An electron and a repulsive charge in a hard sphere with an electric field

In atomic units and without spin, H = ½p² + 1/r + 6z in the continuum ball r < 1, with ψ = 0 at its wall. Enclose E, the lowest level with L_z = 0. Levels are counted within that sector.

Bounds are rounded outwards (lower ones and floors down, upper ones up). Gaps come from the printed numbers.

Split off U = 6z, which is at least −6 in the ball. The rest separates, and local energies bound its first levels:
level | orbital | at least | with U = −6
1 | 1s | 7.27 | 1.27
2 | 2p | 11.92 | 5.92
3 | 3d | 18.23 | 12.23

Try f = (1 − r)Y(0, 0), where Y(ℓ, m) are normalized spherical harmonics with Condon–Shortley signs.
  zY(0, 0) = r[(√3/3)Y(1, 0)], and ⟨r⟩ = 1/2.
With ⟨½p²⟩ = 5 and ⟨1/r⟩ = 5/2, E ≤ 5 + 2.5 ≤ 7.50, and the variance is 17.18. Temple's bound E ≥ ⟨H⟩ − variance/(ρ − ⟨H⟩) needs a floor ρ under level 2 but above ⟨H⟩, and 5.92 is too low.

To raise it, replace U by sU − 6(1 − s), so that every level rises with s. A floor ρ for one level then stays valid at larger s. There, each negative root of (H − ρ)v = μ(H − ρ)²v in a basis gives a floor ρ + 1/μ for one of the levels below (Lehmann). With 105 polynomials, and each s chosen beforehand from their Ritz values:
s | floor used | new floors, from level 1 | seconds, given the matrices
0.95 | 12.23 for level 3 | 6.30, 11.68 | 0.006
With ρ = 11.68 as the floor for level 2, the single function f gives E ≥ 7.500 − 17.18/4.18 ≥ 3.3. Three orthogonal functions, each normalized, do better:
function | row of H | row of H² | coefficient
(1 − r)Y(0, 0) | 7.500, −1.323, 1.852 | 73.43, −63.88, 35.64 | 10
(1 − r)(r − 1/2)Y(0, 0) | −1.323, 24.500, 1.225 | −63.88, 872.00, 45.32 | 1
r(1 − r)Y(1, 0) | 1.852, 1.225, 12.250 | 35.64, 45.32, 187.50 | −2
That mixture has ⟨H⟩ ≈ 718.06/105 ≈ 6.839, ⟨H²⟩ ≈ 6080.52/105 ≈ 57.91 and variance 11.1, so 4.5 ≤ E ≤ 6.9.

Lehmann's lower bound is Temple's for the best mixture. Here it and Ritz's upper bound use polynomials in r, x, y and z that vanish at the wall, and Δ ≈ 5.45 is the distance to level 2.
degree | functions | Lehmann from 11.68 | Ritz | gap/Δ | seconds, given the matrices
1 | 1 | 3.3 | 7.6 | 0.79 | 0.004
2 | 3 | 4.5 | 6.8 | 0.42 | 0.004
3 | 6 | 6.45 | 6.57 | 0.022 | 0.003
4 | 10 | 6.531 | 6.542 | 0.0020 | 0.003
5 | 15 | 6.5387 | 6.5412 | 4.6e-4 | 0.003
7 | 28 | 6.5411016 | 6.5411043 | 5.0e-7 | 0.005
The first floor, 5.92, is below E itself.

The best function has ⟨z⟩ ≈ −0.229 (f has 0), and its largest weights are 0.8692 on Y(0, 0), 0.1271 on Y(1, 0), 0.0036 on Y(2, 0), 4.1e-5 on Y(3, 0) and 2.3e-7 on Y(4, 0) (uncertified).

Scaling the applied field:
factor | steps in s | level 2's floor before | after | lower | upper
0.1 | 1 | 11.32 | 11.92 | 7.2664 | 7.2665
0.3 | 1 | 10.12 | 11.93 | 7.2040 | 7.2041
0.7 | 1 | 7.72 | 11.96 | 6.9027 | 6.9028
1 | 1 | 5.92 | 11.68 | 6.5411 | 6.5412
1.3 | 2 | 4.12 | 11.98 | 6.0834 | 6.0835